The head of the 2 ← 0 band of ¹¹³In⁸⁰Se

For the ²Σ⁺ state of ¹¹³In⁸⁰Se, with electron spin ignored, let ρ = r/(2.431 Å) > 0 be the scaled bond length and z = 1 − 1/ρ. At rotational quantum number J, in cm⁻¹,

H_J = 0.06096(−d²/dρ² + J(J + 1)/ρ²) + V, V = 233600z² − 442000z³ − 96000z⁴ − 146000z⁵ + 23000000z⁶.

The constant B = 0.06096 belongs to the reduced mass 46.794 u. V was fitted to B3LYP/def2-TZVPP energies from 2.24 to 2.73 Å (rms error 0.6 cm⁻¹ about its unrounded minimum) and made to keep a single well outside that range; the rounded numbers define H_J.

Its eigenvalues are E(v, J), v = 0, 1, …. The R branch has lines R(J) = E(2, J + 1) − E(0, J). Find a J at which they stop rising and turn back, and prove it. All claims are about this model, not about experiment.

Bounds, including derived ones, are rounded outwards (lower ones down, upper ones up). Widths come from the rounded bounds, not all of which are printed.

An uncertified grid solution has rotational constants B₀ = 0.0608246 and B₂ = 0.0602799. With m = J + 1 the lines are then near 471.59 + 0.1211045m − 0.0005447m², highest at J ≈ 110.2. The centrifugal term −4Dm³, with D = 0.06096²/233600 = 1.59×10⁻⁸, moves this to 108.1, and the grid's own lines peak at J = 107. A proof needs opposite signs for

R(107) − R(106) = E(2, 108) − E(2, 107) − E(0, 107) + E(0, 106),
R(108) − R(107) = E(2, 109) − E(2, 108) − E(0, 108) + E(0, 107).

Upper bounds alone decide neither. Sharp lower bounds up to v = 2 need a rough one on v = 3. Sturm's theorem gives V ≥ 174000z² on z < 1. This Kratzer potential has the exact levels 174000·(1 − g/n²), with g = 174000/0.06096 = 2854330.71 and n = v + ½ + √(g + (J + ½)²). Hence E(3, 106) ≥ 1403.1 (n = 1696.329867), E(3, 107) ≥ 1415.9 (n = 1696.393074), E(3, 108) ≥ 1428.9 (n = 1696.456869) and E(3, 109) ≥ 1442 (n = 1696.521252).

At J = 108, the 3 functions ρ^(1927.2 + k) exp(−1914ρ), k = 0, 1, 2, have Ritz values θ = 832.918, 1066.532, 1298.319, rounded up. The residuals (H − θᵢ)φᵢ of the Ritz vectors have the Gram matrix

G ≈ [20.376, −6.7300, 2.7955; −6.7300, 80.741, −22.191; 2.7955, −22.191, 196.89].

The distances to 1428.9 are d = 595.98, 362.37, 130.58. Lehmann's lower bounds are the eigenvalues of the matrix form of Temple's formula,

θᵢδᵢⱼ − Gᵢⱼ/√(dᵢdⱼ) ≈ [832.884, 0.014, −0.010; 0.014, 1066.309, 0.102; −0.010, 0.102, 1296.811],

namely E(0, 108) ≥ 832.883, E(1, 108) ≥ 1066.308 and E(2, 108) ≥ 1296.810.

The table's first two rows take their upper bounds from ρ^1927.2 to ρ^1929.2, times exp(−1914ρ), and each later row adds one power at either end. Widths of enclosures are relative to 2B = 0.12192, the spacing of lines near the band's origin. Bounds that are not printed are kept to 7 decimals. Lehmann's times leave out optimizing the Kratzer potential and the exponents.

lower bounds | width of E(0, 108) | width of E(2, 108) | R(107) − R(106) | R(108) − R(107) | time
Kratzer | 13100% | 59900% | [−89, 89] | [−89, 89] | 200 ms
Lehmann, 3 functions | 29% | 1240% | [−1.6, 1.6] | [−1.6, 1.6] | 20 ms
Lehmann, 5 functions | 0.022% | 1210% | [−1.5, 1.5] | [−1.5, 1.5] | 30 ms
Lehmann, 7 functions | 0.00074% | 2.3% | [−0.0021, 0.0037] | [−0.0032, 0.0026] | 30 ms
Lehmann, 9 functions | 8.2×10⁻⁵% | 0.030% | [0.000774, 0.000846] | [−0.000388, −0.000309] | 30 ms
Lehmann, 11 functions | 8.2×10⁻⁵% | 0.0025% | [0.0008085, 0.0008147] | [−0.0003501, −0.0003439] | 40 ms
Lehmann, 13 functions | 8.2×10⁻⁵% | 8.2×10⁻⁵% | [0.0008114, 0.0008118] | [−0.0003472, −0.0003467] | 50 ms

Both signs are first decided with 9 functions. The last row gives

J | E(0, J) | E(2, J + 1) | R(J)
106 | [806.8942194, 806.8942195] | [1285.0988659, 1285.0988660] | [478.2046464, 478.2046466]
107 | [819.8321390, 819.8321391] | [1298.0375971, 1298.0375972] | [478.2054580, 478.2054582]
108 | [832.8894785, 832.8894786] | [1311.0945896, 1311.0945898] | [478.2051110, 478.2051113]

So the R branch of ¹¹³In⁸⁰Se turns back at J = 107, about 6.62 cm⁻¹ above the band's origin. The rigid estimate 110.2 is 3 lines too late, and the corrected one, 108.1, is 1 line too late.

Gaps and ratios use the printed bounds unless stated. Intermediate decimals and uncertified values are each rounded from full precision, but the formula for the lines and both estimates of J use the printed constants.